A particle in a polyomino of 17 squares

· A B C D
E F G · ·
H I J K ·
L M N O ·
P · Q · ·

A to Q are unit squares. Bound the lowest eigenvalue λ of the continuum −∇² in the lettered region, with ψ = 0 on its walls. Where is the coarse lower bound's slack?

Bounds are rounded outwards (lower ones down, upper ones up). Gaps come from the printed bounds.

Enlarging the region lowers λ, so the enclosing 5×5 box gives λ ≥ π²(1/25 + 1/25) ≥ 0.7895. Rounding it into a disc of the same area 17 also lowers it (Faber–Krahn), so λ ≥ 2.4048²π/17 ≥ 1.068. Along a wall-to-wall chord of length ℓ, the kinetic energy is at least π²/ℓ² per unit probability. Summed over the axis-parallel chords through a point, 1/ℓ² is 1/25 + 1/16 = 41/400 in B, J and N; 1/16 + 1/16 = 1/8 in A, H, I, L and M; 1/25 + 1/9 = 34/225 in G; 1/16 + 1/9 = 25/144 in E and F; 1/16 + 1/4 = 5/16 in K and O; 1/25 + 1 = 26/25 in Q; and no less in C, D and P. So λ ≥ 41π²/400 ≥ 1.011.

The inscribed 3×3 rectangle EFGHIJLMN gives λ ≤ 2π²/9 ≤ 2.194. A better trial state mixes the normalized ground states of three rectangles, each extended by zero: u₁ on EFGHIJLMN (3×3, level 2.194), u₂ on ABFGIJMN (2×4, level 3.085) and u₃ on HIJKLMNO (4×2, level 3.085). Where they overlap, (∫uᵢuⱼ, ∫∇uᵢ·∇uⱼ) is (0.722, 1.24) for u₁u₂ and u₁u₃; (0.509, 0.629) for u₂u₃. These are rounded to the safe side, and ψ = 10u₁ + 3u₂ + 4u₃ has ∫ψ² ≥ 238.296 and ∫|∇ψ|² ≤ 485.221, so λ ≤ 2.037.

Hersch's method gives each shared edge its own number p, and adds p∫ψ² over that edge to the energy on one side and −p∫ψ² on the other, which changes nothing in total. Each square then separates into intervals with these Robin coefficients at their ends (∞ at walls), and λ is at least the lowest square's level. The table gives each interval's two coefficients and its ground state, with rounded constants and coordinates measured within the square, and adds up the exact levels, each rounded down.

square | x ends: ground state | y ends: ground state | level ≥
A | (∞, 0.39): sin(1.79x) | (−1.48, ∞): sinh(1.26(1−y)) | 3.189 − 1.586 = 1.603
B | (−0.39, 2.87): sin(0.853(1−x) + 0.29) | (−0.69, ∞): sin(0.935(1−y)) | 0.727 + 0.874 = 1.601
C | (−2.87, 2.89): sinh(2.87(1−x) + 2.8) | (∞, ∞): sin(πy) | −8.237 + 9.869 = 1.632
D | (−2.89, ∞): sinh(2.87(1−x)) | (∞, ∞): sin(πy) | −8.246 + 9.869 = 1.623
E | (∞, −1.07): sinh(0.461x) | (−0.31, ∞): sin(1.34(1−y)) | −0.213 + 1.806 = 1.593
F | (1.07, 0.24): cos(1.03x − 0.80) | (−0.3, 1.48): sin(0.723(1−y) + 0.45) | 1.064 + 0.522 = 1.586
G | (−0.24, ∞): sin(1.40(1−x)) | (−0.63, 0.69): sinh(0.606(1−y) + 1.4) | 1.963 − 0.368 = 1.595
H | (∞, −0.73): sin(0.876x) | (0.62, 0.31): cos(0.919y − 0.59) | 0.767 + 0.844 = 1.611
I | (0.73, 0.22): cos(0.912x − 0.68) | (0.52, 0.3): cos(0.870y − 0.54) | 0.831 + 0.757 = 1.588
J | (−0.22, 1.44): sin(0.796(1−x) + 0.51) | (0.42, 0.63): cos(0.978y − 0.41) | 0.633 + 0.956 = 1.589
K | (−1.44, ∞): sinh(1.20(1−x)) | (0.31, ∞): sin(1.75(1−y)) | −1.442 + 3.050 = 1.608
L | (∞, −0.51): sin(1.15x) | (2.89, −0.62): sin(0.520y + 0.18) | 1.333 + 0.270 = 1.603
M | (0.51, −0.12): cos(0.539x − 0.76) | (∞, −0.52): sin(1.14y) | 0.290 + 1.309 = 1.599
N | (0.12, 1.07): cos(0.962x − 0.12) | (2.89, −0.42): sin(0.821y + 0.28) | 0.926 + 0.674 = 1.600
O | (−1.07, ∞): sinh(0.461(1−x)) | (∞, −0.31): sin(1.34y) | −0.213 + 1.806 = 1.593
P | (∞, ∞): sin(πx) | (∞, −2.89): sinh(2.87y) | 9.869 − 8.246 = 1.623
Q | (∞, ∞): sin(πx) | (∞, −2.89): sinh(2.87y) | 9.869 − 8.246 = 1.623

Hence λ ≥ 1.586, set by F. Subdividing tightens this. Each row below uses the optimal p on its grid for the lower bound, and Rayleigh–Ritz with piecewise biquadratic functions for the upper one. Graded parts grow as 1:3:5:… from both ends.

parts per side | numbers p | functions | lower | upper | gap/upper | time
1 | 22 | 45 | 1.594 | 1.721 | 7.4% | 8 ms
2 equal | 112 | 225 | 1.636 | 1.706 | 4.1% | 30 ms
4 equal | 496 | 993 | 1.667 | 1.700 | 1.9% | 60 ms
8 equal | 2080 | 4161 | 1.683 | 1.698 | 0.88% | 0.2 s
8 graded | 2080 | 4161 | 1.6890 | 1.6964 | 0.44% | 0.2 s
16 graded | 8512 | 17025 | 1.6940 | 1.6961 | 0.12% | 1.4 s

The certificate's 1.586 closes 82% of the gap between Faber–Krahn's 1.068 and the upper bound 1.6961.

With undivided squares, the best p makes all 17 levels equal, and their Lagrange multipliers act as probabilities. On the best trial state the 17 inequalities have a total slack of 1.6961 − 1.594 ≈ 0.10. The shares, uncertified, are:

square | multiplier | trial probability | slack
I | 25.3% | 27.2% | 0.5%
J | 17.5% | 17.2% | 32.6%
F | 15.1% | 14.6% | 20.1%
M | 8.1% | 8.7% | 2.5%
N | 8.4% | 7.8% | 16.2%
G | 7.6% | 7.3% | 4.6%
H | 6.4% | 6.9% | 0.4%
E | 2.8% | 2.8% | 3.0%
L | 2.2% | 2.3% | 5.4%
K | 1.9% | 1.5% | 4.6%
A | 1.5% | 1.3% | 3.1%
O | 1.5% | 1.2% | 0.9%
B | 1.4% | 1.1% | 3.5%
Q | 0.2% | 0.1% | 1.5%
P | 0.1% | <0.1% | 0.7%
the other two together | <0.1% | <0.1% | 0.4%